Raising a lower bound one operator at a time: the π and unpaired electrons of triplet cyanonitrene with its N1–C–N3 angle at 80°

Triplet cyanonitrene (CN₂, SMILES N#C[N], with its heavy atoms numbered from the left), with its N1–C–N3 angle set to 80°. Bond lengths in Å: N1–C, C–N3 1.21. We keep 4 electrons in 4 localized ROHF/cc-pVDZ orbitals of the triplet, and freeze the other 16. Filled in the mean field: 1 = π(N1–C–N3). Half filled: 2 = p(N1) − p(N3), 3 = sp(N1) − sp(N3). Empty: 4 = π*(N1–C–N3).

Let a_p and b_p remove an up and a down electron from orbital p, and E_pq = a_p†a_q + b_p†b_q. Then H = Σ h_pq E_pq + ½ Σ (pq|rs) (E_pq E_rs − δ_qr E_ps) is defined by these rounded integrals, with h_pq = h_qp and (pq|rs) = (qp|rs) = (rs|pq). Any others are set to zero. That can drop small repulsion integrals, apart from their mean field, which we add to h. With that and the rounding, this H is only a model of the active space. Energies are in millihartree.
h11 = −1936, h22 = −1651, h33 = −1543, h44 = −1389, h14 = −71
(11|11) = 482, (11|22) = 456, (11|33) = 438, (11|44) = 474, (22|22) = 504, (22|33) = 475, (22|44) = 430, (33|33) = 525, (33|44) = 415, (44|44) = 511
(12|12) = 124, (13|13) = 14, (14|14) = 104, (23|23) = 23, (24|24) = 89, (34|34) = 10
(11|14) = −10, (22|14) = 71, (33|14) = 65, (44|14) = −51
(12|24) = 98, (13|34) = 10

E₀ is the lowest energy of this finite-basis H for N↑ = 3 up and N↓ = 1 down electrons. Write u_p = a_p†a_p and d_p = b_p†b_p for the occupations. ⟨H⟩ is linear in the moments, the expectation values of normal-ordered products, which make up the reduced density matrices (RDMs). As H is real, we can take the state to be real, so that a product and its adjoint have the same moment. Minimizing ⟨H⟩ over all values of the moments that meet a chosen set of necessary conditions is a semidefinite program, and gives a lower bound (the variational 2-RDM method, or bootstrap).

The N-representability conditions that we impose are:
- Sum rules: ⟨(N↑ − 3)X⟩ = ⟨(N↓ − 1)X⟩ = 0, where X is 1, a_p†a_q or b_p†b_q.
- Box bounds: a product of occupations has a moment between 0 and 1, and any other moment is within ±0.5.
- ⟨A†A⟩ ≥ 0 for each single operator A that is a product of one or two creators or annihilators.
- The square O†O has ⟨O†O⟩ ≥ 0 for every real combination O of the operators in a chosen basis, so that their moment matrix ⟨A†B⟩ is positive semidefinite. It has a block for each way of changing N↑ and N↓: a†a (with b†b and 1), a†b, b†a, aa, ba, bb, a†a†, a†b†, b†b†, a, b, a† and b†. Complete blocks give the P (pair), Q (hole pair) and G (particle–hole) conditions.

This H is small enough to diagonalize, so we do that first. To make a trial state, we take the main kets of the exact lowest state, and optimize and round their amplitudes. This trial state, which we don't normalize, gives an upper bound. In its kets, pq creates the singlet pair a_p†b_q† + a_q†b_p†, pp creates a_p†b_p†, and a lone p creates a_p†.
ψ = 100|11 2 3⟩ − 12|44 2 3⟩ + 11|24 1 3⟩ + 8|12 3 4⟩ + 3|23 1 4⟩
Its energy is U ≈ −4521.051, and its correlation energy, counted from its first ket, is 39. The orbitals hold 1.93, 1.00, 1.00 and 0.07 electrons. By the gap we mean U minus the lower bound, and by a gain or loss a rise or fall of the lower bound. We also solve with complete blocks beforehand, and use that bound and E₀ to judge our progress and decide when to stop.

We start with the operators that act on a single orbital:
Complete blocks: a, b, a†, b†
Block a†a: 1, u1, u2, u3, u4, d1, d2, d3, d4
Block a†b: a1†b1, a2†b2, a3†b3, a4†b4
Block b†a: b1†a1, b2†a2, b3†a3, b4†a4
Block ba: b1a1, b2a2, b3a3, b4a4
Block a†b†: a1†b1†, a2†b2†, a3†b3†, a4†b4†
The bound is then −5482.

At each step we look for single operators or small groups that would rule out the current minimizer, and shortlist them, mainly by cheap estimates that use ψ. We try each candidate by solving again, and keep the one that raises the bound most per operator. Those that we show or work through are picked afterwards: the winner, and a sample that favours large gains and violations. Choices are made before rounding, and ties or very near ties are broken arbitrarily. Gains, losses and computed bounds follow from the rounded gaps, so a very small gain or loss shows as zero. Moments, matrix entries, weights and other diagnostics are each rounded from unrounded values, so they can disagree in the last digits, or show as zero when small. Numbers are computed in floating point unless they are called proved. Proved bounds are rounded outwards, and the windows between them come from the printed numbers, as do percentages. By the minimizer we mean the optimal moments, taken near their analytic centre if they aren't unique.

The dual solution is a certificate: it writes ⟨H⟩ as the bound plus nonnegative terms, such as weighted squares. A term's slack is its value in ψ, so the slacks add up to the gap and show where the bound, or ψ, falls short. In a tight certificate, an operator's square can therefore have a large weight only if the operator nearly annihilates ψ. A certificate's split into squares isn't unique, so squares that we quote in different places can come from different splits.

Step 1. The gap is 961. We try 22 candidates, and show 12.
Slack in each block or other part of the certificate, leaving out any that rounds to zero: box bounds 936, single operators 9, a†a 1, a†b 14, a† 1.
Terms with most slack, taking at most one from each block: 196(0.5 + ⟨a1†b4†b2a2⟩) has 98; 196(0.5 + ⟨a2†b2†b1a4⟩) has 98; 196(0.5 + ⟨a1†b2†b4a2⟩) has 94.
(a) The minimizer has ⟨u1b1†b4⟩ = 0.5 (−0.10 in ψ; coefficient −20 in ⟨H⟩, counting every term with this moment), ⟨d1⟩ = 0.99, ⟨d4⟩ = 0.01, ⟨u1d1⟩ = 0.99, ⟨u1d4⟩ = 0 and ⟨b1†b4⟩ = 0. For O = a1†b1 + a1†b4,
⟨O†O⟩ = [⟨d1⟩ − ⟨u1d1⟩] + [⟨d4⟩ − ⟨u1d4⟩] + 2[⟨b1†b4⟩ − ⟨u1b1†b4⟩] = 0.00 + 0.01 − 1.00 = −0.99, against less than 0.01 in ψ.
Adding a1†b4 would constrain ⟨a1†b2†b4a2⟩, ⟨d4a1†a4⟩, ⟨u1b1†b4⟩ and ⟨a1†b3†b4a3⟩, whose box-bound terms have slack 94 + 74 + 41 + 10 = 219. It gains 285.
(b) The minimizer has ⟨d2b1†b4⟩ = 0.5 (0.00 in ψ; coefficient −54 in ⟨H⟩), ⟨d2⟩ = 0 and ⟨d1d4⟩ = 0. For O = b1†b4 − d2,
⟨O†O⟩ = [⟨d4⟩ − ⟨d1d4⟩] + ⟨d2⟩ − 2⟨d2b1†b4⟩ = 0.01 + 0.00 − 1.00 = −0.99, against 0.05 in ψ.
Adding b1†b4 would constrain ⟨u4b1†b4⟩, ⟨d2b1†b4⟩, ⟨d3b1†b4⟩, ⟨u1b1†b4⟩ and 2 more, whose box-bound terms have slack 76 + 41 + 41 + 41 + 69 = 268. It gains 266.
Gains from other candidates: a1†a4 → 266; a2†a1, a2†a4 and b1†b2 → 180; a4†a1 → 247; a4†b1 → 250; b1†a4 → 220; b4†a1 → 59; b4a1 → 257; b2b1 and b4b2 → 82; a1†b4† → 257; a4†b1† → 261.
We keep a1†b4, which moves an electron from π*(N1–C–N3) to π(N1–C–N3) and flips its spin. The new certificate has a1†b4 in the square of a4†b4 − 0.84 a2†b2 + 0.79 a1†b4 + 0.65 a1†b1 + …, with weight 146, and its cross terms with a1†b4 supply all of the coefficient 196 of ⟨a1†b2†b4a2⟩ in ⟨H⟩.

Step 2. The gap is 676. We try 22 candidates, and show 8.
Terms with most slack: 232(0.5 − ⟨u4b1†b4⟩) has 118; 196(0.5 + ⟨a1†b4†b2a2⟩) has 98; 196(0.5 + ⟨a2†b2†b1a4⟩) has 98.
(a) The minimizer has ⟨a2†b2†b1a4⟩ = −0.5 (0.00 in ψ; coefficient 196 in ⟨H⟩), ⟨u2⟩ = 1, ⟨u4⟩ = 0.02, ⟨d1⟩ = 0.97, ⟨d2⟩ = 0, ⟨u2d2⟩ = 0 and ⟨u4d1⟩ = 0.00. For O = a2†b2† + a4†b1†,
⟨O†O⟩ = [1 − ⟨u2⟩ − ⟨d2⟩ + ⟨u2d2⟩] + [1 − ⟨u4⟩ − ⟨d1⟩ + ⟨u4d1⟩] + 2⟨a2†b2†b1a4⟩ = 0.00 + 0.01 − 1.00 = −0.99, against 0.01 in ψ.
Adding a4†b1† would constrain ⟨u4b1†b4⟩, ⟨a2†b2†b1a4⟩, ⟨d1a1†a4⟩ and ⟨a3†b3†b1a4⟩, whose box-bound terms have slack 118 + 98 + 64 + 10 = 290. It gains 249.
(b) The minimizer has ⟨u3a1†a4⟩ = −0.5 (0.09 in ψ; coefficient 110 in ⟨H⟩), ⟨u1⟩ = 0.98, ⟨u3⟩ = 1, ⟨u1u3⟩ = 0.98, ⟨u3u4⟩ = 0.02 and ⟨a1†a4⟩ = 0. For O = a1†a3† − a3†a4†,
⟨O†O⟩ = [1 − ⟨u1⟩ − ⟨u3⟩ + ⟨u1u3⟩] + [1 − ⟨u3⟩ − ⟨u4⟩ + ⟨u3u4⟩] − 2[⟨a1†a4⟩ − ⟨u3a1†a4⟩] = 0.00 + 0.00 − 1.00 = −1.00, against 0 in ψ.
Adding a1†a3† and a3†a4† would constrain ⟨u3a1†a4⟩, whose box-bound term has slack 61. They gain 75.
(c) The minimizer has ⟨u4b1†b4⟩ = 0.5 (−0.01 in ψ; coefficient −102 in ⟨H⟩) and ⟨u4d4⟩ = 0.02. For O = b1†a4 + b4†a4,
⟨O†O⟩ = [⟨u4⟩ − ⟨u4d1⟩] + [⟨u4⟩ − ⟨u4d4⟩] − 2⟨u4b1†b4⟩ = 0.02 + 0.00 − 1.00 = −0.98, against 0.09 in ψ.
Adding b1†a4 would constrain ⟨u4b1†b4⟩, ⟨a2†b1†b2a4⟩, ⟨d1a1†a4⟩ and ⟨a3†b1†b3a4⟩, whose box-bound terms have slack 118 + 68 + 64 + 9 = 259. It gains 252.
Gains from other candidates: a1†a4 → 148; a4†a1 → 134; a4†b1 → 220; b1a4 → 217; b3b1 and b4b3 → 82.
We keep b1†a4, which moves an electron from π*(N1–C–N3) to π(N1–C–N3) and flips its spin. To see why b1†a4 and b2†a2 go together, note that b1†a4|24 1 3⟩ = b2†a2|11 2 3⟩ and b1†a4|12 3 4⟩ = b2†a2|11 2 3⟩. In ψ, |24 1 3⟩, |12 3 4⟩ and |11 2 3⟩ have amplitudes 11, 8 and 100, so they cancel in b1†a4 − 0.19 b2†a2. Its square averages to 0.016 in ψ, against 0.039 for b1†a4 alone. The new certificate has b1†a4 in the square of b1†a4 + 0.42 b4†a4 − 0.36 b2†a2 + 0.27 b1†a1 + …, with weight 276, and its cross terms with b1†a4 supply all of the coefficient 196 of ⟨a2†b1†b2a4⟩ in ⟨H⟩.

Step 3. The gap is 424. We try 22 candidates, and show 9.
Slack by part: box bounds 381, a†b 7, b†a 24, a†b† 7, b 5.
Terms with most slack: 196(0.5 + ⟨a1†b4†b2a2⟩) has 98; 196(0.5 + ⟨a2†b2†b1a4⟩) has 98; 135(0.5 − ⟨u2a1†a4⟩) has 56.
(a) The minimizer has ⟨a2†b2†b1a4⟩ = −0.5 (0.00 in ψ; coefficient 196 in ⟨H⟩), ⟨d1⟩ = 0.80, ⟨d2⟩ = 0.16, ⟨u2d1⟩ = 0.79 and ⟨u4d2⟩ = 0.16. For O = a2†b1 − a4†b2,
⟨O†O⟩ = [⟨d1⟩ − ⟨u2d1⟩] + [⟨d2⟩ − ⟨u4d2⟩] + 2⟨a2†b2†b1a4⟩ = 0.01 + 0.00 − 1.00 = −0.99, against 0 in ψ.
Adding a2†b1 and a4†b2 would constrain ⟨a2†b2†b1a4⟩, whose box-bound term has slack 98. They gain 97, though neither helps alone.
(b) The minimizer has ⟨u4⟩ = 0.47 (0.04 in ψ), ⟨u2⟩ = 0.99, ⟨u2d2⟩ = 0.16 and ⟨u4d1⟩ = 0.27. For O = a2†b2† + a4†b1†,
⟨O†O⟩ = [1 − ⟨u2⟩ − ⟨d2⟩ + ⟨u2d2⟩] + [1 − ⟨u4⟩ − ⟨d1⟩ + ⟨u4d1⟩] + 2⟨a2†b2†b1a4⟩ = 0.01 + 0.00 − 1.00 = −0.99, against 0.01 in ψ.
Adding a4†b1† would constrain ⟨a2†b2†b1a4⟩ and ⟨a3†b3†b1a4⟩, whose box-bound terms have slack 98 + 10 = 108. It gains 127.
Gains from other candidates: a1†a4 → 71; a2†a1, a2†a4 and b1†b2 → 144; a2†a4 and b1†b2 → 81; b1†b4 → 91; b4a1 → 106; b3b1 and b4b3 → 82; a1†b4† → 108.
We keep a4†b1†, which puts a pair into π(N1–C–N3) and π*(N1–C–N3). Note that a4†b1†|24 1 3⟩ = a4†b4†|11 2 3⟩. These kets have amplitudes 11 and 100 in ψ, so they cancel in a4†b1† − 0.11 a4†b4†. Its square averages to 0 in ψ, against 0.011 for a4†b1† alone. The new certificate has a4†b1† in the square of a4†b1† − 0.35 a1†b1† + 0.3 a2†b2† − 0.15 a4†b4† + …, with weight 332, and its cross terms with a4†b1† supply all of the coefficient 196 of ⟨a2†b2†b1a4⟩ in ⟨H⟩.

Step 4. The gap is 297.0. We try 22 candidates, and show 10.
Slack by part: box bounds 273, a†b 9, b†a 15.
(a) The minimizer has ⟨a1†b4†b2a2⟩ = −0.5 (0.00 in ψ; coefficient 196 in ⟨H⟩), ⟨u1⟩ = 0.98, ⟨u2⟩ = 1.00, ⟨d2⟩ = 0.08, ⟨d4⟩ = 0.03, ⟨u1d4⟩ = 0.02 and ⟨u2d2⟩ = 0.08. For O = a1†b4† + a2†b2†,
⟨O†O⟩ = [1 − ⟨u1⟩ − ⟨d4⟩ + ⟨u1d4⟩] + [1 − ⟨u2⟩ − ⟨d2⟩ + ⟨u2d2⟩] + 2⟨a1†b4†b2a2⟩ = 0.01 + 0.00 − 1.00 = −0.99, against 0.01 in ψ.
Adding a1†b4† would constrain ⟨a1†b4†b2a2⟩ and ⟨a1†b4†b3a3⟩, whose box-bound terms have slack 98 + 10 = 108. It gains 108.8.
(b) The minimizer has ⟨d3b1†b4⟩ = −0.5 (0.00 in ψ; coefficient 110 in ⟨H⟩), ⟨d3⟩ = 0.00 and ⟨d1d4⟩ = 0. For O = b1†b4 + d3,
⟨O†O⟩ = [⟨d4⟩ − ⟨d1d4⟩] + ⟨d3⟩ + 2⟨d3b1†b4⟩ = 0.03 + 0.00 − 1.00 = −0.97, against 0.03 in ψ.
Adding b1†b4 would constrain ⟨d2b1†b4⟩, ⟨d3b1†b4⟩ and ⟨u2b1†b4⟩, whose box-bound terms have slack 41 + 41 + 5 = 87. It gains 85.5.
Gains from other candidates: a1†a4 → 73.8; a1†a4, b1†b4 and b4†b1 → 162.2; a4†a1 and b4†b1 → 128.6; a1†b2 and a2†b4 → 98.0; a1†b3 and a3†b4 → 10.0; a1†b3, a3†b4 and a4†b3 → 16.0; a4†b1 → 14.5; b4a1 → 101.0.
We keep a1†b4†, which puts a pair into π(N1–C–N3) and π*(N1–C–N3). Since a1†b4† puts an electron into the nearly full π(N1–C–N3), it nearly annihilates ψ, and its square averages to only 0.0060 there. The new certificate has a1†b4† in the square of a4†b1† + 0.75 a1†b4† + 0.44 a2†b2† + 0.09 a1†b1† + …, with weight 298, and its cross terms with a1†b4† supply all of the coefficient 196 of ⟨a1†b4†b2a2⟩ in ⟨H⟩.

In tables, O combines the new operators, and perhaps some already in the basis, so that its square has a negative average at the minimizer.

Step 5. The gap is 188.2. We try 22 candidates, and show 7.
Slack by part: box bounds 162, a†b 11, b†a 14, a†b† 1.
Terms with most slack: 153(0.5 − ⟨u2a1†a4⟩) has 63; 82(0.5 − ⟨d2b1†b4⟩) has 41; 82(0.5 + ⟨d3b1†b4⟩) has 41.
The off-diagonal moments that lower the minimizer's energy most, relative to ψ, are ⟨d2a1†a4⟩ = −0.50 (0.00 in ψ; coefficient 142 in ⟨H⟩), ⟨u3a1†a4⟩ = −0.5 (0.09 in ψ; coefficient 110 in ⟨H⟩) and ⟨d3b1†b4⟩ = −0.5 (0.00 in ψ; coefficient 110 in ⟨H⟩).
The minimizer has ⟨d3a1†a4⟩ = 0.5 (0.00 in ψ; coefficient 130 in ⟨H⟩), ⟨u4⟩ = 0.11, ⟨d3⟩ = 0.00 and ⟨u1u4⟩ = 0.09. For O = a1†a4 − d3,
⟨O†O⟩ = [⟨u4⟩ − ⟨u1u4⟩] + ⟨d3⟩ − 2⟨d3a1†a4⟩ = 0.02 + 0.00 − 1.00 = −0.98, against 0.02 in ψ.
Adding a1†a4 would constrain ⟨u2a1†a4⟩, ⟨u3a1†a4⟩ and ⟨d3a1†a4⟩, whose box-bound terms have slack 63 + 6 + 6 = 75. It gains 75.3.
Other candidates:
add | O | ⟨O†O⟩ | in ψ | gain
b1†b4 | b1†b4 + d3 | −1.0 | 0.03 | 85.3
a1†b2, a4†b2 | a1†b2 − a4†b2 | −1.0 | 0 | 6.0
a1†b3, a4†b3 | a1†b3 + a4†b3 | −1.0 | 0 | 6.0
a4†b1 | a2†b2 − 0.3 a4†b1 | −0.10 | 0.019 | 13.7
b3b1, b4b3 | b3b1 − b4b3 | −1.0 | 0 | 82.0
b1†b2†, b2†b4† | b1†b2† + 0.5 b2†b4† | −0.31 | 0.15 | 10.7
We keep b1†b4, which moves an electron from π*(N1–C–N3) to π(N1–C–N3). Since b1†b4 puts an electron into the nearly full π(N1–C–N3), it nearly annihilates ψ, and its square averages to only 0.025 there. The new certificate has b1†b4 in the square of d1 + 0.8 d2 − 0.73 b1†b4 − 1.13 + …, with weight 139.

Step 6. The gap is 102.9. We try 22 candidates, and show 9.
Slack by part: box bounds 76, a†a 2, a†b 11, b†a 13, a†b† 1.
Terms with most slack: 151(0.5 − ⟨u2a1†a4⟩) has 62; the square of b1†a4 − 0.33 b2†a2 − 0.13 b1†a1 + 0.05 b4†a4 + … with weight 297 has 13.
(a) The minimizer has ⟨u2a1†a4⟩ = 0.5 (0.09 in ψ; coefficient −54 in ⟨H⟩), ⟨u1u2⟩ = 0.98 and ⟨u2u4⟩ = 0.10. For O = a4a2 + 0.5 a2a1,
⟨O†O⟩ = ⟨u2u4⟩ + 0.25⟨u1u2⟩ − ⟨u2a1†a4⟩ = 0.100 + 0.245 − 0.500 = −0.155, against 0.17 in ψ.
Adding a2a1 and a4a2 would constrain ⟨u2a1†a4⟩, whose box-bound term has slack 62. They gain 3.9.
(b) The minimizer has ⟨d3a1†a4⟩ = 0.5 (0.00 in ψ; coefficient 130 in ⟨H⟩), ⟨d2a1†a4⟩ = −0.50 (0.00 in ψ; coefficient 142 in ⟨H⟩), ⟨u1⟩ = 0.98, ⟨d2⟩ = 0.06, ⟨d3⟩ = 0.03, ⟨u1u4⟩ = 0.09 and ⟨d2d3⟩ = 0. For O = d3 − 0.9 d2 − 0.8 a4†a1,
⟨O†O⟩ = ⟨d3⟩ + 0.81⟨d2⟩ + 0.64[⟨u1⟩ − ⟨u1u4⟩] − 1.8⟨d2d3⟩ − 1.6⟨d3a1†a4⟩ + 1.44⟨d2a1†a4⟩ = 0.03 + 0.05 + 0.57 + 0.00 − 0.80 − 0.72 = −0.87, against 0.63 in ψ.
Adding a4†a1 would constrain ⟨u2a1†a4⟩, ⟨u3a1†a4⟩ and ⟨d3a1†a4⟩, whose box-bound terms have slack 62 + 8 + 6 = 76. It gains 63.3.
(c) The minimizer has ⟨u4⟩ = 0.11. For O = a1†a4 − d3,
⟨O†O⟩ = [⟨u4⟩ − ⟨u1u4⟩] + ⟨d3⟩ − 2⟨d3a1†a4⟩ = 0.02 + 0.03 − 1.00 = −0.95, against 0.02 in ψ.
Adding a1†a4 would constrain ⟨u2a1†a4⟩, ⟨u3a1†a4⟩ and ⟨d3a1†a4⟩, whose box-bound terms have slack 62 + 8 + 6 = 76. It gains 75.9.
Gains from other candidates: a4†b1 → 17.8; b2†a1 and b2†a4 → 3.1; b3a1 and b3a4 → 5.6; b1a2 and b2a4 → 4.4; a1†a2† and a2†a4† → 71.2; a1†b3† and a4†b3† → 4.3.
We keep a1†a4, which moves an electron from π*(N1–C–N3) to π(N1–C–N3).

If a square averages to −v at the minimizer, forcing it up to zero should raise the bound by about kv²/2, where k is its stiffness. A new operator often gains more than that, since it allows other squares too. One extra solve gives the stiffness of every square: 1/k = gᵀ(∇²Φ)⁻¹g, where g is the gradient of that average with respect to the independent moments, and Φ = −μ Σ log det is the interior-point solver's barrier, summed over the blocks and scalar inequalities, at the central path's point with μ = gap/200. These estimates can be a poor guide, so we leave them out at steps where box bounds account for much of the gap, and out of a step's table, or its set of worked examples, if that has an estimate far above the gap.

Step 7. The gap is 26.95. We try 20 candidates, and show 6.
Slack by part: a†a 4.1, a†b 8.3, b†a 12.1, ba 0.1, a†b† 2.4.
Terms with most slack: the square of b1†a4 − 0.32 b2†a2 − 0.11 b1†a1 − 0.03 b3†a3 + … with weight 302 has 12; the square of a2†b2 − 0.6 a1†b1 − 0.47 a4†b4 − 0.43 a1†b4 + … with weight 206 has 8.
add | lowest eigenvector of the enlarged matrix | eigenvalue −v | eigenvector's square in ψ | k | kv²/2 | gain
a2†a4, b2†b1, b2†b4 | 0.8 a2†a4 + 0.4 b2†b4 + 0.3 b2†b1 | −0.12 | 0.023 | 1700 | 12 | 14.97
a4†a2, b1†b2 | 0.9 b1†b2 + 0.3 a4†a2 | −0.055 | 0.027 | 2500 | 3.8 | 5.53
a4†b1 | 0.8 a2†b2 − 0.4 a4†b1 − 0.3 a1†b1 − 0.3 a4†b4 + … | −0.15 | 0.020 | 2000 | 23 | 25.86
b1a2, b2a4 | 0.9 b2a4 + 0.3 b1a2 | −0.056 | 0.027 | 2500 | 3.9 | 6.59
a1†b2†, a2†b1†, a4†b2† | 0.8 a2†b1† + 0.4 a1†b2† + 0.3 a4†b2† | −0.12 | 0.026 | 2400 | 17 | 22.92
a2†b1†, a4†b2† | a2†b1† + 0.3 a4†b2† | −0.088 | 0.024 | 2300 | 8.9 | 11.78
We keep a4†b1, which moves an electron from π(N1–C–N3) to π*(N1–C–N3) and flips its spin. Note that a2†b2|24 1 3⟩ = a4†b1|11 2 3⟩ and a2†b2|12 3 4⟩ = a4†b1|11 2 3⟩. In ψ, |24 1 3⟩, |12 3 4⟩ and |11 2 3⟩ have amplitudes 11, 8 and 100, so they cancel in a2†b2 − 0.19 a4†b1. Its square averages to 0.00085 in ψ, against 0.024 for a2†b2 alone. The new certificate has a4†b1 in the square of a2†b2 + 0.66 a1†b4 − 0.45 a1†b1 − 0.32 a4†b1 + …, with weight 302, and its cross terms with a4†b1 supply all of the coefficient 196 of ⟨a2†b1†b2a4⟩ in ⟨H⟩.

Step 8. The gap is 1.093. We try 19 candidates, and show 9.
(a) The minimizer has ⟨d3b1†b4⟩ = −0.005 (0.000 in ψ; coefficient 110 in ⟨H⟩). For A = b1†b4, B = d3, C = a4†a1 and D = d1,
⟨A†A⟩ = ⟨d4⟩ − ⟨d1d4⟩ = 0.0263
⟨A†B⟩ = ⟨d3b1†b4⟩ = −0.0048, ⟨B†B⟩ = ⟨d3⟩ = 0.0037
⟨A†C⟩ = ⟨a1†b1†b4a4⟩ = −0.119, ⟨B†C⟩ = ⟨d3a1†a4⟩ = 0.003, ⟨C†C⟩ = ⟨u1⟩ − ⟨u1u4⟩ = 0.95
⟨A†D⟩ = ⟨b1†b4⟩ = −0.112, ⟨B†D⟩ = ⟨d1d3⟩ = 0, ⟨C†D⟩ = ⟨d1a1†a4⟩ = 0.07, ⟨D†D⟩ = ⟨d1⟩ = 0.94
So O = A + 0.7B + 0.1C + 0.1D has ⟨O†O⟩ = −0.0041, against 0.00076 in ψ.
Adding a4†a1 would give the enlarged matrix the lowest eigenvalue −0.0050, whose eigenvector's square has stiffness 29000, which suggests a gain of 0.36. It gains 0.979.
(b) The minimizer has ⟨d3a1†a4⟩ = 0.0033 (0.0000 in ψ; coefficient 130 in ⟨H⟩), ⟨u1d3⟩ = 0.0037 (0.0008 in ψ), ⟨u4d3⟩ = 0.0037 (0.0008 in ψ) and ⟨d3⟩ = 0.0037. For O = a1†b3 + a4†b3,
⟨O†O⟩ = [⟨d3⟩ − ⟨u1d3⟩] + [⟨d3⟩ − ⟨u4d3⟩] − 2⟨d3a1†a4⟩ = 0.0000 + 0.0000 − 0.0066 = −0.0066, against 0 in ψ.
Adding a1†b3 and a4†b3 would give eigenvalue −0.0033 and stiffness 140000, so we expect 0.76. They gain 0.626, though neither helps alone.
(c) The minimizer has ⟨d3b1†b4⟩ = −0.0048 (0.000 in ψ; coefficient 110 in ⟨H⟩), ⟨d1d3⟩ = 0 and ⟨d3d4⟩ = 0. For O = b3b1 − b4b3,
⟨O†O⟩ = ⟨d1d3⟩ + ⟨d3d4⟩ + 2⟨d3b1†b4⟩ = 0.0000 + 0.0000 − 0.0096 = −0.0096, against 0 in ψ.
Adding b3b1 and b4b3 would give eigenvalue −0.0048 and stiffness 80000, so we expect 0.92. They gain 0.890.
Gains from other candidates: a1†a3, b1†b3 and b4†b3 → 0.882; b4†b1 → 0.585; a1†b2 and a4†b2 → 0.757; a2†b1 and a2†b4 → 0.894; b3a1, b1a3 and b3a4 → 0.443; a1†a3† and a3†a4† → 0.836.
We keep a4†a1, which moves an electron from π(N1–C–N3) to π*(N1–C–N3).

With 8 operators added, the bound is −4521.165 and the gap is 0.114. We stop here, because little is left to gain in this way.

To judge what completing one block would gain, we can add up kv²/2 over the negative eigenvectors that it would have at the last minimizer:
block | lowest eigenvalue | Σ kv²/2 | gain
a†a | −0.00084 | 0.21 | 0.101
a†b | −0.00089 | 0.17 | 0.101
b†a | 0.0013 | 0 | 0.000
aa | 0.013 | 0 | 0.000
ba | −0.00084 | 0.12 | 0.089
bb | −0.00049 | 0.078 | 0.061
a†a† | −0.00091 | 0.11 | 0.083
a†b† | −0.00042 | 0.074 | 0.093
b†b† | 0.013 | 0 | 0.000
Completing every block, which gives all of P, Q and G, would leave a gap of 0.013. Adding the T1 and T2 conditions as well, ⟨O†O + OO†⟩ ≥ 0 for every cubic O, would leave 0.013.

To see which of the first 7 choices still matter, we take each out of the final basis in turn:
operators | gain when added | loss if removed now
a1†b4 | 285 | 104.8
b1†a4 | 252 | 0.000
a4†b1† | 127 | 108.2
a1†b4† | 108.8 | 108.0
b1†b4 | 85.3 | 90.8
a1†a4 | 75.9 | 15.00
a4†b1 | 25.86 | 25.45

Call an orbital full if it holds over 1.5 electrons in ψ, empty if under 0.5, and otherwise half-full. This is what the bound loses when a whole class of operators is taken out of the basis, leaving aside the constant and any linear operators:
takes electrons from | puts them into | operators | loss
full | full | 4 | 142.0
empty | full | 4 | 265.4
half-full | half-full | 8 | 628
full | empty | 2 | 26.84
empty | empty | 4 | 102.7
full, full | – | 1 | 0.340
half-full, half-full | – | 2 | 20.58
empty, empty | – | 1 | 20.15
– | full, full | 1 | 35.4
– | empty, full | 2 | 216.2
– | half-full, half-full | 2 | 251.0
– | empty, empty | 1 | 0.734

A cheaper search takes the candidate with the highest score per operator at each step, without trying the others. Let −v be the lowest eigenvalue that the candidate's block would have at the minimizer, and s the average in ψ of that eigenvector's square. From the same start, each score picks up to 8 operators, and stops sooner if it finds no candidate that fits. These are its picks, and the gap after each:
By the violation v: a1†a4 → 695; b1†b4 → 425; b4a1 → 316; a1†b4 → 206.7; a4†b1† → 98.0; a4†b1 → 1.095; a4†a1 → 0.171; b4†b1 → 0.079.
By the relative violation v/(v + s): a1†b4 → 676; b4a1 → 563; b1a4 → 345; a4†b1† → 260.8; b1†b4 → 174.2; a1†a4 → 96.5; a4†b1 → 1.093; a4†a1 → 0.138.
By their product v²/(v + s): a1†a4 → 695; b1†b4 → 425; b4a1 → 316; a4†b1† → 206.9; a1†b4 → 98.0; a4†b1 → 1.095; a4†a1 → 0.171; b4†b1 → 0.079.
The search above left 0.114 after 8 operators.

For a proof in whole numbers, we take the conditions that we chose, and leave out operators or split blocks wherever that loses little. We then search for whole numbers near their sum-of-squares certificate for 20⟨H⟩, by lattice reduction and simulated annealing. Each Gram matrix Z below is given by its lower triangle. It is positive semidefinite, since in Gaussian elimination every pivot is positive, and so Σ Z_AB ⟨A†B⟩ ≥ 0.

1: 22269
u1: −8486 4908
u2: −9549 4098 4779
d2: −8942 2218 3796 4624
b1†b4: 3045 202 120 −1640 3610
d1: −4095 −254 830 2715 −2834 3049
a1†a4: 2622 −3035 −1842 292 −1586 1846 2847
d4: −7467 2734 2825 2925 −1764 1761 −663 2749
u4: −4893 1294 1617 2174 −1753 1765 225 1861 1482
a4†a1: 67 288 202 −172 549 −462 −414 −132 −208 98
Pivots: 22269, 1674, 558, 40, 101, 0.14, 2.2, 1.5, 2.4, 0.03

a2†b2: 11232
a3†b3: −460 5807
a1†b4: −1960 −200 2733
a1†b1: −2480 −280 −836 2328
a4†b4: −1780 −200 1142 −662 1028
a4†b1: −1960 −200 50 633 217 396
Pivots: 11232, 5788, 2377, 1058, 76, 0.03

b4a4: 4338
b3a3: 176 1405
b2a2: 1574 99 1119
b1a1: 518 30 185 62
Pivots: 4338, 1398, 547, 0.07

a1†b1†: 8470
a2†b2†: 2295 3773
a1†b4†: −2538 1960 3261
a4†b1†: −2251 1960 3004 2834
a4†b4†: 1063 206 −383 −350 136
a3†b3†: 250 361 200 200 24 67
Pivots: 8470, 3151, 276, 35, 0.06, 19

Single squares, with |O|² = O†O: 4050|a2†b4|² + 2763|a2†b3|² + 5522|a2†a4†|² + 10253|a1†a4†|²
Sum rules: (N↑ − 3)(−6454 − 1058 u1 + 2200 a1†a4 − 498 u2 + 9538 u3 − 1438 u4 + 3512 d1 + 2600 b1†b4 + 4252 d2 + 8300 d3 + 3052 d4) + (N↓ − 1)(−14463 + 432 u1 + 2600 a1†a4 + 3948 u2 + 5248 u3 − 3386 d1 + 2200 b1†b4 − 6169 d2 + 826 d3 − 3670 d4)
Subtract the averages of all these from 20⟨H⟩. For example, these coefficients of 20⟨H⟩ split as follows:
⟨a1†a4⟩: −2840 = −1108 (a†a) + 5268 (a†b†) − 7000 (sum rules)
⟨b1†b4⟩: −2840 = 422 (a†a) − 1238 (a†b) + 5776 (a†b†) − 7800 (sum rules)
⟨u2a1†a4⟩: −1080 = −3280 (a†a) + 2200 (sum rules)
⟨a1†b2†b4a2⟩: 3920 = 3920 (a†b)
⟨u3a1†a4⟩: 2200 = 2200 (sum rules)
⟨a1†b1†b4a4⟩: 4160 = 1098 (a†a) − 100 (a†b) + 1036 (ba) + 2126 (a†b†)
⟨u2b1†b4⟩: 2840 = 240 (a†a) + 2600 (sum rules)
⟨a2†b1†b2a4⟩: 3920 = 3920 (a†b)
⟨u3b1†b4⟩: 2600 = 2600 (sum rules)
The remainder is −90410 − 15⟨u3⟩ + 28⟨u1d3⟩ + 628⟨u2d2⟩ + 15⟨u2d3⟩ + 1287⟨u3d3⟩ + 10765⟨d1d2⟩ + 11040⟨d1d3⟩ + 14544⟨d1d4⟩ + 14383⟨d2d3⟩ + 10809⟨d2d4⟩ + 10944⟨d3d4⟩, which by the box bounds is at least −90425.
So E₀ ≥ −90425/20. The computed bound was −4521.165, so this shorter proof gives up 0.085.

With the trial state, we have proved −4521.250 ≤ E₀ ≤ −4521.051, a window of 0.199, or 0.51% of ψ's correlation energy. Our earlier diagonalization gave E₀ ≈ −4521.064, so the lower bound is off by 0.186 and the upper by 0.013.